Quantum Max Cut on a graph with 12 vertices and 20 edges

On 12 qubits, hᵢⱼ = (1 − SWAPᵢⱼ)/2 projects on a singlet. Bound the top eigenvalue λ of Σ hᵢⱼ over the 20 edges 1–2, 1–5, 2–3, 2–10, 2–11, 3–4, 3–8, 3–10, 4–5, 5–6, 5–9, 5–12, 6–7, 7–8, 7–10, 7–11, 8–9, 8–10, 10–11, 11–12.

Bounds are rounded outwards (lower ones down, upper ones up). Percentages come from the printed bounds, and the share of λ that the matching achieves is rounded down.

Any state's score bounds λ from below. A maximum cut, {1,4,6,8…12} | {2,3,5,7}, misses 2–3, 8–9, 8–10, 10–11, 11–12, and scores 15/2 as a product state. Singlets on the matching 1–2, 3–4, 5–12, 6–7, 8–9, 10–11 leave 1/4 on the other edges, and score 6 + 14/4 = 9.5.

From above, a star of d edges has Σh ≤ (d+1)/2, so the positive parts of 2⟨h⟩ − 1 form a fractional matching. Its dual, yᵢ + yⱼ ≥ 1 with y = 1 on {2,3,5,7,8,11} (0 elsewhere), gives λ ≤ (20 + 6)/2 = 13.

Squares of Hermitian operators are nonnegative, and expand by h² = h and {hᵢⱼ, hᵢₖ} = (hᵢⱼ + hᵢₖ − hⱼₖ)/2. Images are under the 10 symmetries generated by (3 11)(4 12)(6 9)(7 8) and (1 4)(2 3)(8 11)(9 12).
  (4 − 3h₁,₂ − 2h₁,₅)² = 16 − 12h₁,₂ − 9h₁,₅ − 3h₂,₅, weight 3, 5 images
  (10 − 6h₁,₂ − 3(h₂,₃ + h₂,₁₁) − 5h₂,₁₀)² = 100 − 51h₁,₂ − 30(h₂,₃ + h₂,₁₁) − 45h₂,₁₀ − 9(h₁,₃ + h₁,₁₁) − 15h₁,₁₀ − 7.5(h₃,₁₀ + h₁₀,₁₁) − 4.5h₃,₁₁, weight 4, 5 images
  (3 − (h₁,₅ + h₄,₅ + h₅,₆ + h₅,₉ + h₅,₁₂))² = 9 − 3(h₁,₅ + h₄,₅ + h₅,₆ + h₅,₉ + h₅,₁₂) − 0.5(h₁,₄ + h₁,₆ + h₁,₉ + h₁,₁₂ + h₄,₆ + h₄,₉ + h₄,₁₂ + h₆,₉ + h₆,₁₂ + h₉,₁₂), weight 71
The weighted sum is ≥ 0, with constant 5×3×16 + 5×4×100 + 71×9 = 2879. Dropping non-edges, each coefficient of −h should reach 240:
  1–2, 3–4, 6–7, 8–9, 11–12: 3×12 + 4×51 = 240
  1–5, 4–5, 5–6, 5–9, 5–12: 3×9 + 71×3 = 240
  2–3, 2–11, 3–8, 7–8, 7–11: 2×4×30 = 240
  2–10, 3–10, 7–10, 8–10, 10–11: 4×45 + 2×4×7.5 = 240
So λ ≤ 2879/240 < 11.9959.

Diagonalization certifies 10.68710 ≤ λ ≤ 10.68711. Measured from the lower end, the stars are 22% off and these squares 12%. At level k of a hierarchy, a semidefinite program finds the best sum of squares of degree-k polynomials in Paulis or swaps:
  Pauli level 1 (12 moments): λ ≤ 14.7345, 38% off
  swap level 1 (183 moments): λ ≤ 11.0200, 3.1% off
  Pauli level 2 (183 moments, 0.2 s): λ ≤ 10.8215, 1.3% off
  swap level 1 plus products of two edges (806 moments, 2 s): λ ≤ 10.68729, 0.0018% off

Uncertified ⟨h⟩ at swap level 1 (in brackets, the top eigenstate), for one edge of each symmetry class: 0.79 (0.87) on 1–2, 0.54 (0.49) on 1–5, 0.42 (0.29) on 2–3, 0.45 (0.49) on 2–10.

Total spin 6 scores 0. For each lower total spin S, the top eigenvalue, and its bound from swap level 1 with ⟨hS²⟩ = S(S+1)⟨h⟩ imposed:
  S = 5, irrep [11,1], dimension 12 − 1 = 11: x/2 ≈ 3.225, where x² − 8x + 10 = 0; bound 3.296
  S = 4, irrep [10,2], dimension 66 − 12 = 54: 6.237; bound 6.380
  S = 3, irrep [9,3], dimension 220 − 66 = 154: 8.340; bound 8.614
  S = 2, irrep [8,4], dimension 495 − 220 = 275: 9.804; bound 10.188
  S = 1, irrep [7,5], dimension 792 − 495 = 297: 10.351; bound 10.957
  S = 0, irrep [6,6], dimension 924 − 792 = 132: 10.687; bound 10.870
Only S = 0 and 1 have bounds reaching λ.

By the printed squares alone, the matching achieves 9.5/11.9959 ≥ 79.1% of λ.